Bottom of the lowest band, from local energies, in a simple cubic lattice with space group Pm3̄n

A particle in the infinite continuum has H = −∇² + V, where

V = 0.4 C₁ − 0.5 C₂ − 0.5 C₃
C₁ = cos(x + y) + cos(x − y) + cyclic
C₂ = cos 2x + cos 2y + cos 2z
C₃ = cos 2x cos y − cos 2x cos z + cyclic

Lengths are in units of a/2π and energies of (2πħ/a)²/2m, for a cube of side a. Reciprocal vectors G = (h, j, l) have integer entries, and |G|² = h² + j² + l². Bound the least energy E₀, which is measured from V's mean. “+ cyclic” adds the two images, under x → y → z → x, of all the terms before it in its sum.

Bounds are rounded outwards (lower ones down, upper ones up). Percentages come from the printed numbers.

Term by term V ≥ −(0.4×6 + 0.5×3 + 0.5×6) = −6.9, and subdividing the cell proves V ≥ v = −3.31. To improve on E₀ ≥ −3.31, write H = (∇ + ∇S)†·(∇ + ∇S) + ε, with S real and periodic. Here ε = V + ∇²S − |∇S|² is the local energy of exp(−S). The first term is nonnegative and annihilates exp(−S), so min ε ≤ E₀ ≤ max ε (Barta).

Build S from C₁, C₂ and C₃. Each symmetrized wave C below has −∇²C = tC, so its coefficient in ∇Cᵢ·∇Cⱼ is that in CᵢCⱼ times (tᵢ + tⱼ − t)/2.

wave | t | size at most
C₁ | 2 | 6
C₂ | 4 | 3
C₃ | 5 | 6
C₄ = cos 2x cos y cos z + cyclic | 6 | 3
C₅ = cos(2x + 2y) + cos(2x − 2y) + cyclic | 8 | 6
C₆ = cos 3x cos y + cos 3x cos z + cyclic | 10 | 6
C₇ = cos 2x cos 2y cos 2z | 12 | 1
C₈ = cos 3x cos 2y − cos 3x cos 2z + cyclic | 13 | 6
C₉ = cos 3x cos 2y cos z + cos 3x cos y cos 2z + cyclic | 14 | 6
C₁₀ = cos 4x + cos 4y + cos 4z | 16 | 3
C₁₁ = cos 4x cos y − cos 4x cos z + cyclic | 17 | 6
C₁₂ = cos 4x cos y cos z + cyclic | 18 | 3
C₁₃ = cos(3x + 3y) + cos(3x − 3y) + cyclic | 18 | 6
C₁₄ = cos 4x cos 2y + cos 4x cos 2z + cyclic | 20 | 6

C₁² = 3 + 2 C₁ + 2 C₂ + 4 C₄ + (1/2) C₅, so |∇C₁|² = 6 + 2 C₁ − 4 C₄ − C₅
C₁C₂ = C₁ + 2 C₄ + C₆, so ∇C₁·∇C₂ = 2 C₁ − 2 C₆
C₁C₃ = −(3/2) C₃ + (1/2) C₈, so ∇C₁·∇C₃ = −(3/2) C₃ − (3/2) C₈
C₂² = 3/2 + C₅ + (1/2) C₁₀, so |∇C₂|² = 6 − 2 C₁₀
C₂C₃ = (1/2) C₃ − (1/2) C₈ + (1/2) C₁₁, so ∇C₂·∇C₃ = C₃ + C₈ − 2 C₁₁
C₃² = 3/2 − (3/4) C₁ + (1/2) C₂ + 2 C₄ − (1/2) C₅ − (1/2) C₆ − 3 C₇ + C₉ + (1/2) C₁₀ − C₁₂ − (1/4) C₁₃ + (1/4) C₁₄, so |∇C₃|² = 15/2 − 3 C₁ + (3/2) C₂ + 4 C₄ − (1/2) C₅ + 3 C₇ − 2 C₉ − (3/2) C₁₀ + 4 C₁₂ + C₁₃ − (5/4) C₁₄

For S = s₁C₁ + s₂C₂ + s₃C₃, ε has mean −6 s₁² − 6 s₂² − 7.5 s₃², and its terms include C₁ times 0.4 − 2 s₁ − 2 s₁² − 4 s₁s₂ + 3 s₃², C₂ times −0.5 − 4 s₂ − 1.5 s₃² and C₃ times −0.5 − 5 s₃ + 3 s₁s₃ − 2 s₂s₃.

The coefficients 0.2, −0.125 and −0.1 would make ∇²S cancel V. Tuned for a term-by-term estimate, S = 0.18 C₁ − 0.11 C₃ gives
ε = −0.28515 + 0.0115 C₁ − 0.51815 C₂ − 0.0094 C₃ + 0.0812 C₄ + 0.03845 C₅ − 0.0363 C₇ − 0.0594 C₈ + 0.0242 C₉ + 0.01815 C₁₀ − 0.0484 C₁₂ − 0.0121 C₁₃ + 0.015125 C₁₄.
The waves add up to at most 3.0551 in size, so E₀ ≥ −3.341, which is no better than v.

Tuned for the true minimum, S = 0.16 C₁ − 0.1 C₂ − 0.1 C₃ gives
ε = −0.2886 + 0.1228 C₁ − 0.115 C₂ − 0.068 C₃ + 0.0624 C₄ + 0.0306 C₅ − 0.064 C₆ − 0.03 C₇ − 0.068 C₈ + 0.02 C₉ + 0.035 C₁₀ + 0.04 C₁₁ − 0.04 C₁₂ − 0.01 C₁₃ + 0.0125 C₁₄.
Subdivision proves −0.733 ≤ ε ≤ 0.31 everywhere.

Since min ε is concave in S, it can be maximized numerically, and then proved by subdivision. The listed waves join S in order of their terms' sizes in the last ε above. The shortfall is measured from the upper end of −0.4643 ≤ E₀ ≤ −0.4642, which Ritz's method and a Schur complement give in 737 fully symmetric functions (the ground state is positive, so it has that symmetry).

waves in S | rounded coefficients of C₁, C₂, C₃ | E₀ ≥ | relative shortfall | time
C₁, C₂ and C₃ | 0.16, −0.10, −0.10 | −0.729 | 57% | 0.4 s
+ C₆, C₈ | 0.20, −0.11, −0.099 | −0.650 | 40% | 0.6 s
+ C₄, C₅, C₁₁ | 0.21, −0.11, −0.098 | −0.608 | 31% | 0.8 s
+ C₇, C₉, C₁₀, C₁₂, C₁₃, C₁₄ | 0.21, −0.11, −0.11 | −0.522 | 12% | 0.8 s

Add one wave to C₁, C₂ and C₃ and optimize again, for six of the eleven others. C₆ with a rounded coefficient of −0.0096 gives E₀ ≥ −0.721 (removing 3.0% of the shortfall) and C₈ with −0.0014 gives −0.714 (5.7%). C₄, C₅, C₉ and C₁₁ each remove little or nothing.

Second-order perturbation theory gives −0.4²×3/2 − 0.5²×(3/2)/4 − 0.5²×(3/2)/5 ≈ −0.4088, which is provably too high, by about 12% of |E₀|.